⁵⁸Cu in the f7/2–p3/2 shell model with a Gaussian force

⁵⁸Cu is modelled as nine protons and nine neutrons outside an inert ⁴⁰Ca core, in the finite basis of the orbits 0f7/2 and 1p3/2 at ε = 0 and 2.1 MeV. They interact only through the force v exp(−r₁₂²/(0.8 b)²), for oscillator orbitals of length b, with v = −40, −40, 0 and 0 MeV in triplet-even, singlet-even, triplet-odd and singlet-odd states. Bound the ground-state energy E, the lowest of 4,280 levels.

Bounds are rounded outwards (lower ones down, upper ones up). Gaps come from the printed numbers.

Diagonal elements of the interaction V, in MeV:
f7/2–f7/2, J = 0…7: −1.91, −1.08, −0.66, −0.68, −0.33, −0.67, −0.22, −1.55
f7/2–p3/2, J = 2…5: −0.66, −0.76, −0.25, −1.48 (T = 0) and −0.97, −0.11, −0.35, 0 (T = 1)
p3/2–p3/2, J = 0…3: −1.57, −0.97, −0.46, −1.38
Between J = 0 pairs in f7/2, p3/2, V ≈ [−1.91, −0.68; −0.68, −1.57].

Average over all determinants of protons (f7/2)⁸ (p3/2)¹, neutrons (f7/2)⁸ (p3/2)¹. Pair counts times means of the unrounded V, isospin 0 then 1, are 36·(−1.0732) + 84·(−0.3950) for f7/2–f7/2, 8·(−0.8471) + 24·(−0.2742) for f7/2–p3/2 and (5/8)·(−1.2597) + (3/8)·(−0.6453) for p3/2–p3/2. With Σε = 4.2, this centroid gives E ≤ −82.00.

H is the sum over 153 pairs of V + (ε₁ + ε₂)/17, whose lowest eigenvalues, with their (J, T), are at least −2.359 (0, 1), −1.650 (5, 0), −1.549 (7, 0), −1.501 (3, 0), −1.325 (1, 0) and −1.234 (2, 1). So E ≥ 153·(−2.359) ≥ −360.93. By Yang's bound one pair state holds at most 18·8/(2·24) = 3 pairs, so filling the multiplets gives E ≥ 9·(−2.359) + 33·(−1.650) + 45·(−1.549) + 21·(−1.501) + 9·(−1.325) + 36·(−1.234) ≥ −233.26.

Minimizing ⟨H⟩ over two-body density matrices that obey necessary conditions gives a lower bound. Coupled to good angular momentum, the matrix has 30 entries. D, Q and G require ⟨O†O⟩ ≥ 0 for O = aa, a†a† and a†a, and T1 and T2 require ⟨O†O + OO†⟩ ≥ 0 for a†a†a† and a†a†a, in blocks labelled by the rank and isospin of O. Where a row's optimum clearly violates a block not yet imposed, one is named.
conditions | blocks, largest size | E ≥ | gap | violated eigenvalue | time
D | 12, 3 | −360.90 | 25255% | G(1, 0): −13 | 10 ms
DQ | 24, 3 | −100.43 | 1575% | G(1, 0): −1.9 | 20 ms
DG | 28, 4 | −87.08 | 362% | Q(4, 0): −0.23 | 40 ms
DQG | 40, 4 | −85.56 | 224% | T2(3/2, 1/2): −0.067 | 60 ms
+T1 | 58, 12 | −85.56 | 224% | T2(3/2, 1/2): −0.067 | 0.1 s
+T2 | 79, 34 | −84.45 | 123% | – | 0.4 s
From above, Hartree–Fock (0.1 s) gives −82.41 and diagonalization (4,280 states, 0.6 s) gives −83.10. So −84.45 ≤ E ≤ −83.10 MeV, with the lower bound from the +T2 row, whose own certificate isn't printed. Gaps to that upper bound are shares of 1.10 MeV, the trial state's gain below the centroid.

In the trial state, the DQG certificate's squares make up its gap of 2.46 MeV (G 93%, Q 7%). Of its 16 G blocks, these matter most. Listed, from unrounded values, are the lowest eigenvalue at the DQ optimum, the MeV lost if the block is dropped, its squares' value in the trial state, and the main transitions in its leading square.
block | eigenvalue | loss | value | transitions
(0, 1) | 0.38 | 3.3 | 1.21 | 72% f7/2→f7/2, 28% p3/2→p3/2
(3, 0) | −1.85 | 0.50 | 0.12 | 51% f7/2→f7/2, 43% p3/2→p3/2, 6% p3/2→f7/2
(1, 0) | −1.85 | 0.34 | <0.001 | 88% f7/2→f7/2, 12% p3/2→p3/2
(2, 0) | −1.00 | 0.33 | 0.14 | 86% p3/2→f7/2, 12% f7/2→p3/2
(3, 1) | −0.31 | 0.12 | 0.38 | 55% p3/2→f7/2, 23% f7/2→f7/2, 20% p3/2→p3/2
(5, 0) | −1.00 | 0.12 | 0.07 | 49% p3/2→f7/2, 48% f7/2→f7/2
(1, 1) | −0.31 | 0.040 | 0.20 | 82% f7/2→f7/2, 18% p3/2→p3/2
(2, 1) | −0.16 | 0.029 | 0.06 | 86% p3/2→f7/2, 9% f7/2→f7/2, 4% p3/2→p3/2

The orbits' occupations (uncertified), and the number of pairs in the fullest J = 0 isotriplet, with I the total spin:
optimum | f7/2 | p3/2 | pairs | ⟨I²⟩
DQ | 13.70 | 4.30 | 16.01 | −200.2
DQG | 14.97 | 3.03 | 3.71 | 0.0
+T1 | 14.97 | 3.03 | 3.71 | 0.0
+T2 | 15.11 | 2.89 | 3.30 | 1.0
Hartree–Fock | 15.97 | 2.03 | 2.99 | 12.2
diagonalization | 15.75 | 2.25 | 3.04 | 0.0

Neighbouring nuclei, with the same H, have these two lower bounds and upper bound:
nucleus | DQG | +T2, proton number fixed exactly | E ≤
⁵⁶Cu | −71.77 | −69.06 | −67.70
⁵⁷Cu | −78.80 | −77.24 | −76.89
⁵⁸Cu | −85.56 | −84.37 | −83.10
⁵⁹Cu | −91.64 | −90.78 | −90.05
⁶⁰Cu | −97.50 | −96.33 | −95.87
For ⁵⁸Cu itself, fixing the proton number sharpens the result to E ≥ −84.37 MeV. Removing a neutron from ⁵⁸Cu changes E by 5.86 to 7.48 MeV. E(⁵⁷Cu) + E(⁵⁹Cu) − 2E(⁵⁸Cu) is between −1.82 and 1.80, which leaves its sign open.